The order of the low levels of Li₂H⁵⁺ (isosceles triangle with apex angle 30°, R = 1 bohr)

Two electrons move in the continuum around fixed nuclei: Li(1) and Li(2) are each a distance R from H, at an angle of 30°, where R = 1. In atomic units Ĥ = h₁ + h₂ + 1/r₁₂, with h = −∇²/2 − 3/r_Li(1) − 1/r_H − 3/r_Li(2). Energies omit the nuclear repulsion, 9/0.5176 + 2·3/1 ≈ 23.39. The point group is C2v, with Li(1) at (0, 0.26, −0.14), H at (0, 0, 0.83) and Li(2) at (0, −0.26, −0.14). Levels are numbered 1¹A₁, 2¹A₁, … in each sector. How much of their order can be proved?

Bounds are rounded outwards (lower ones down, upper ones up). Gaps come from the printed numbers.

The states of h below −1.17 are counted by the eigenvalues above 1 of its Birman–Schwinger kernel. Expanding that in 1950 Sturmians, with a bound on the rest, shows that eigenvalue number 31 is at most 0.938, so there are only 30: 13×a₁ + 7×b₂ + 7×b₁ + 3×a₂. Gaussian orbitals |i⟩ approximate those, and 3×b₂ + 3×b₁ + 5×a₁ + a₂ more allow for correlation. Bounds on their residuals prove h ≥ Σ eᵢ|i⟩⟨i| − 1.17(1 − P), where P projects on all 42. These are the main ones used below, with their radius about the centre of charge, their mean inverse distance from each kind of centre (which shows where they sit) and their e:

orbital | √⟨r²⟩ | ⟨1/r_Li(1)⟩ | ⟨1/r_H⟩ | e
1a₁ | 0.474 | 2.92 | 1.04 | −12.115
1b₂ | 0.735 | 2.16 | 0.93 | −6.584
2a₁ | 0.947 | 1.25 | 1.67 | −5.447
1b₁ | 0.982 | 1.28 | 0.88 | −4.897
3a₁ | 1.3 | 1.09 | 0.70 | −4.197
2b₂ | 1.7 | 0.86 | 0.77 | −2.909
4a₁ | 1.5 | 0.82 | 0.96 | −2.878
3b₂ | 1.8 | 0.77 | 0.60 | −2.664
2b₁ | 1.7 | 0.72 | 0.76 | −2.641
1a₂ | 1.7 | 0.75 | 0.62 | −2.623
5a₁ | 1.7 | 0.74 | 0.66 | −2.621
6a₁ | 2.1 | 0.64 | 0.70 | −2.492

Without repulsion a configuration has its bare energy, the sum of its e. A state with an electron outside P is only known to lie above −12.115 − 1.17 = −13.285, a ceiling on every bound from these orbitals. Bazley's projection restores part of the repulsion: by Cauchy–Schwarz, 1/r₁₂ is at least the operator that is (Q r₁₂ Q)⁻¹ on a set Q of configurations and 0 elsewhere, so that replacement lowers every level. Here Q holds all 1764 products, and the true Ĥ in the same space gives upper bounds (38 s). Each gap is relative to the level's distance below the one-electron ion at −12.110.

level | leading configuration (uncertified) | its bare energy | lower | upper | gap
1¹A₁ | (1a₁)² 99% | −12.115 − 12.115 = −24.230 | −22.225 | −22.081 | 1.4%
1³B₂ | 1a₁ 1b₂ 99% | −12.115 − 6.584 = −18.699 | −17.445 | −17.413 | 0.60%
1¹B₂ | 1a₁ 1b₂ 96% | −12.115 − 6.584 = −18.699 | −16.920 | −16.782 | 3.0%
1³A₁ | 1a₁ 2a₁ 98% | −12.115 − 5.447 = −17.562 | −16.518 | −16.498 | 0.46%
2¹A₁ | 1a₁ 2a₁ 97% | −12.115 − 5.447 = −17.562 | −16.349 | −16.290 | 1.4%
1³B₁ | 1a₁ 1b₁ 98% | −12.115 − 4.897 = −17.012 | −15.946 | −15.925 | 0.55%
1¹B₁ | 1a₁ 1b₁ 96% | −12.115 − 4.897 = −17.012 | −15.782 | −15.730 | 1.4%
2³A₁ | 1a₁ 3a₁ 98% | −12.115 − 4.197 = −16.312 | −15.448 | −15.430 | 0.54%
3¹A₁ | 1a₁ 3a₁ 95% | −12.115 − 4.197 = −16.312 | −15.326 | −15.272 | 1.7%
2³B₂ | 1a₁ 2b₂ 95% | −12.115 − 2.909 = −15.024 | −14.353 | −14.327 | 1.2%
2¹B₂ | 1a₁ 2b₂ 92% | −12.115 − 2.909 = −15.024 | −14.290 | −14.237 | 2.5%
3³A₁ | 1a₁ 4a₁ 96% | −12.115 − 2.878 = −14.993 | −14.263 | −14.235 | 1.3%
4¹A₁ | 1a₁ 4a₁ 94% | −12.115 − 2.878 = −14.993 | −14.248 | −14.212 | 1.7%
3³B₂ | 1a₁ 3b₂ 95% | −12.115 − 2.664 = −14.779 | −14.119 | −14.093 | 1.3%
2³B₁ | 1a₁ 2b₁ 96% | −12.115 − 2.641 = −14.756 | −14.101 | −14.077 | 1.2%
3¹B₂ | 1a₁ 3b₂ 94% | −12.115 − 2.664 = −14.779 | −14.101 | −14.065 | 1.8%
2¹B₁ | 1a₁ 2b₁ 95% | −12.115 − 2.641 = −14.756 | −14.092 | −14.064 | 1.4%
4³A₁ | 1a₁ 5a₁ 74% | −12.115 − 2.621 = −14.736 | −14.078 | −14.052 | 1.3%
1³A₂ | 1a₁ 1a₂ 96% | −12.115 − 2.623 = −14.738 | −14.072 | −14.046 | 1.3%
1¹A₂ | 1a₁ 1a₂ 95% | −12.115 − 2.623 = −14.738 | −14.067 | −14.038 | 1.5%
5¹A₁ | 1a₁ 5a₁ 95% | −12.115 − 2.621 = −14.736 | −14.066 | −14.035 | 1.6%
5³A₁ | 1a₁ 6a₁ 74% | −12.115 − 2.492 = −14.607 | −14.043 | −14.023 | 1.0%

The same calculation puts every other level at −14.015 or above, so exactly 11·1 + 11·3 = 44 states lie lower, counting each level's spin and spatial degeneracy. The proved order is 1¹A₁ < 1³B₂ < 1¹B₂ < 1³A₁ < 2¹A₁ < 1³B₁ < 1¹B₁ < 2³A₁ < 3¹A₁ < 2³B₂ < {2¹B₂, 3³A₁, 4¹A₁} < {3³B₂, 2³B₁, 3¹B₂, 2¹B₁, 4³A₁, 1³A₂, 1¹A₂, 5¹A₁, 5³A₁}, with chains of overlapping enclosures in braces. Within braces, 3³B₂ lies below 2¹B₁, 4³A₁, 1³A₂, 1¹A₂ and 5¹A₁; 2³B₁ lies below 1³A₂, 1¹A₂ and 5¹A₁; 3¹B₂, 2¹B₁, 4³A₁ and 1³A₂ lie below 5³A₁.

Separate Temple–Lehmann bounds with correlated Gaussians narrow 1¹A₁ to [−22.08869179, −22.08868758], 1³B₂ to [−17.4157661, −17.4157112] and 1¹B₂ to [−16.796944, −16.796836].

Where one configuration makes up at least half of both a triplet and a singlet of the same symmetry, the best of these enclosures test Hund's rule. The means are those of the pure configuration in each spin:

configuration | levels | ⟨r₁₂⟩ | ⟨1/r₁₂⟩ | singlet − triplet | lower level
1a₁ 1b₂ | 1³B₂, 1¹B₂ | 0.893, 0.668 | 1.31, 2.07 | [0.6187672, 0.6189301] | triplet
1a₁ 2a₁ | 1³A₁, 2¹A₁ | 1.07, 0.963 | 1.09, 1.36 | [0.149, 0.228] | triplet
1a₁ 1b₁ | 1³B₁, 1¹B₁ | 1.05, 0.944 | 1.12, 1.39 | [0.143, 0.216] | triplet
1a₁ 3a₁ | 2³A₁, 3¹A₁ | 1.29, 1.26 | 0.904, 1.10 | [0.104, 0.176] | triplet
1a₁ 2b₂ | 2³B₂, 2¹B₂ | 1.68, 1.67 | 0.724, 0.819 | [0.037, 0.116] | triplet
1a₁ 4a₁ | 3³A₁, 4¹A₁ | 1.50, 1.49 | 0.792, 0.836 | [−0.013, 0.051] | undecided
1a₁ 3b₂ | 3³B₂, 3¹B₂ | 1.68, 1.67 | 0.713, 0.755 | [−0.008, 0.054] | undecided
1a₁ 2b₁ | 2³B₁, 2¹B₁ | 1.66, 1.65 | 0.709, 0.730 | [−0.015, 0.037] | undecided
1a₁ 5a₁ | 4³A₁, 5¹A₁ | 1.64, 1.63 | 0.725, 0.749 | [−0.014, 0.043] | undecided
1a₁ 1a₂ | 1³A₂, 1¹A₂ | 1.62, 1.62 | 0.729, 0.748 | [−0.021, 0.034] | undecided